The mean square charge of As in As₂ from energy bounds alone

As₂ has a bond of 2.10 Å along z. Ĥ is the Coulomb Hamiltonian of 10 electrons (56 more are frozen) in 8 orbitals: 7σg² 7σu² 8σg² 4πu⁴ of Hartree–Fock (RHF) in cc-pVTZ, and the 3 virtual combinations closest to the STO-3G space. Its rounded integrals define a finite-basis problem, not the continuum one. Energies are in mEh, with totals counted from E(RHF) = −4468.493 Eh. The Fock levels are 7σg −860, 7σu −608, 8σg −379, 4πu −341, 4πg 69 and 8σu 353. Percentages are uncertified weights of vectors in excitations i → a of the RHF determinant (only the largest are listed).

ψ is the lowest of 176 ¹Ag states (in D₂h), and A is the mean square charge of As, (n − 5)², where n counts the electrons in its valence atomic orbitals, averaged over the 2 such atoms. Operators are projected on these states. Atomic orbitals are the valence STO-3G functions, projected on the active orbitals and Löwdin-orthogonalized. Enclose ⟨A⟩ in ψ from the concavity of the lowest energy of Ĥ + λA, using a sharp floor under the second level and these trial states, found anew at each λ in fixed orbitals: Ritz vectors in the Hartree–Fock determinant's Krylov spaces. Bounds are rounded outwards. Widths are taken from the printed bounds; other table entries, intermediate steps and diagnostics use unrounded values.

As exceptions, the worked example's bounds on ⟨A⟩, its δ, each λ* and ratios quoted in the text come from the printed numbers. The Ritz bound U is rounded up, and Temple's L down.

The RHF value is 1.5. A's spectrum lies between A₋ = 0 and A₊ = 9. With ψ as a trial state, the lowest ¹Ag level of Ĥ + λ(A − 1.5) obeys E₀(λ) ≤ E₀(0) + λ(⟨A⟩ − 1.5). So ⟨A⟩ is enclosed by a Ritz bound U ≥ E₀(0) and Temple's L = E − σ²/(β − E) ≤ E₀(±λ), where E and σ are a trial state's mean energy and spread. β is the second level (at λ = 0, 95% 4πu² → 4πg²) rounded down, and is proved by an untimed Cholesky factorization after lifting the lowest state. λ is in mEh.

Krylov 6 (6 functions) has U = −86.952. At λ = 20, L = −102.1135 − 15.780²/(175 + 102.1135) ≈ −103.013, so ⟨A⟩ ≥ 1.5 + (−103.013 + 86.952)/20 ≈ 0.69. At λ = −20, L = −72.6406 − 12.481²/(217 + 72.6406) ≈ −73.179, so ⟨A⟩ ≤ 1.5 + (−86.952 + 73.179)/20 ≈ 0.82.
λ | E | σ | β | L | ⟨A⟩
−100 | −28.371 | 6.07 | 298 | −28.484 | ≤ 0.92
−50 | −53.145 | 9.99 | 248 | −53.477 | ≤ 0.84
−20 | −72.641 | 12.5 | 217 | −73.179 | ≤ 0.82
−10 | −79.681 | 13.3 | 207 | −80.299 | ≤ 0.84
−5 | −83.289 | 13.7 | 202 | −83.948 | ≤ 0.90
0 | −86.952 | 14.1 | 196 | −87.657 | –
5 | −90.668 | 14.5 | 191 | −91.418 | ≥ 0.60
10 | −94.435 | 14.9 | 186 | −95.231 | ≥ 0.67
20 | −102.113 | 15.8 | 175 | −103.013 | ≥ 0.69
50 | −126.179 | 18.6 | 143 | −127.462 | ≥ 0.68
100 | −169.109 | 24.1 | 89 | −171.359 | ≥ 0.65

Summed over excited states, the uncertified curvature −E₀″(0) is χ = 2×0.251²/540 (49% 4πu² → 4πg²) + 2×0.366²/835 (31% 8σg 4πu → 4πg 8σu) + 2×0.427²/1039 (34% 8σg² → 8σu²) + 2×0.361²/1258 (29% 7σg 4πu → 4πg 8σu) + … ≈ 0.00215. If the uncertainty δ = U − L(0) = 0.705 and χ stayed constant, ±λ would give a width of 2δ/λ + χλ, which is least, 0.11, at λ* = √(1.410/0.00215) ≈ 26. Of the actual 0.13, rounding aside, about 40% comes from the errors of L, 38% from curvature and the rest from the error of U. Upper bounds E cannot replace L: doing so at λ = ±2 would claim [0.7599, 0.7641], and miss the true 0.7585.

For each trial space, trying round λ in a range set by λ*, the excitation gap and A's spread, and with the width in units of 0.741, the distance from RHF's 1.500 to the uncertified true 0.759:
trial | dimension | ms each | δ | λ* | best λ tried | lower | upper | width
RHF | 1 | <0.1 | 430 | 630 | 50, −100 | A₋ | 3 | 4.0
Krylov 2 | 2 | 0.4 | 62 | 240 | ±100 | A₋ | 1.2 | 1.6
Krylov 4 | 4 | 0.6 | 5.6 | 72 | 100, −50 | 0.55 | 0.90 | 0.47
Krylov 6 | 6 | 0.7 | 0.70 | 26 | ±20 | 0.69 | 0.82 | 0.18
Krylov 8 | 8 | 0.8 | 0.098 | 9.5 | ±10 | 0.737 | 0.779 | 0.057
Krylov 12 | 12 | 1 | 0.00020 | 0.43 | ±0.5 | 0.7575 | 0.7595 | 0.0027

From Krylov 6 to Krylov 12, δ shrinks 3500-fold and the width 65-fold. The RHF value, 1.5000, is first excluded by Krylov 2, and Krylov 12 proves that correlation in this space lowers ⟨A⟩ by 0.7405 to 0.7425.

Varying As–As, with new orbitals but λ kept near its best value above, Krylov 12 gives:
As–As | RHF value | β − U | δ | λ | lower | upper
1.80 Å | 1.5 | 408 | 2.0×10⁻⁵ | ±0.2 | 0.90524 | 0.90596
2.10 Å | 1.5 | 283 | 0.00020 | ±0.5 | 0.7575 | 0.7595
2.50 Å | 1.5 | 177 | 0.0033 | ±2 | 0.5771 | 0.5839
2.80 Å | 1.5 | 132 | 0.034 | ±2 | 0.442 | 0.480
3.40 Å | 1.5 | 101 | 0.24 | ±2 | 0.12 | 0.38

So ⟨A⟩ falls at each step from 1.80 Å to 3.40 Å.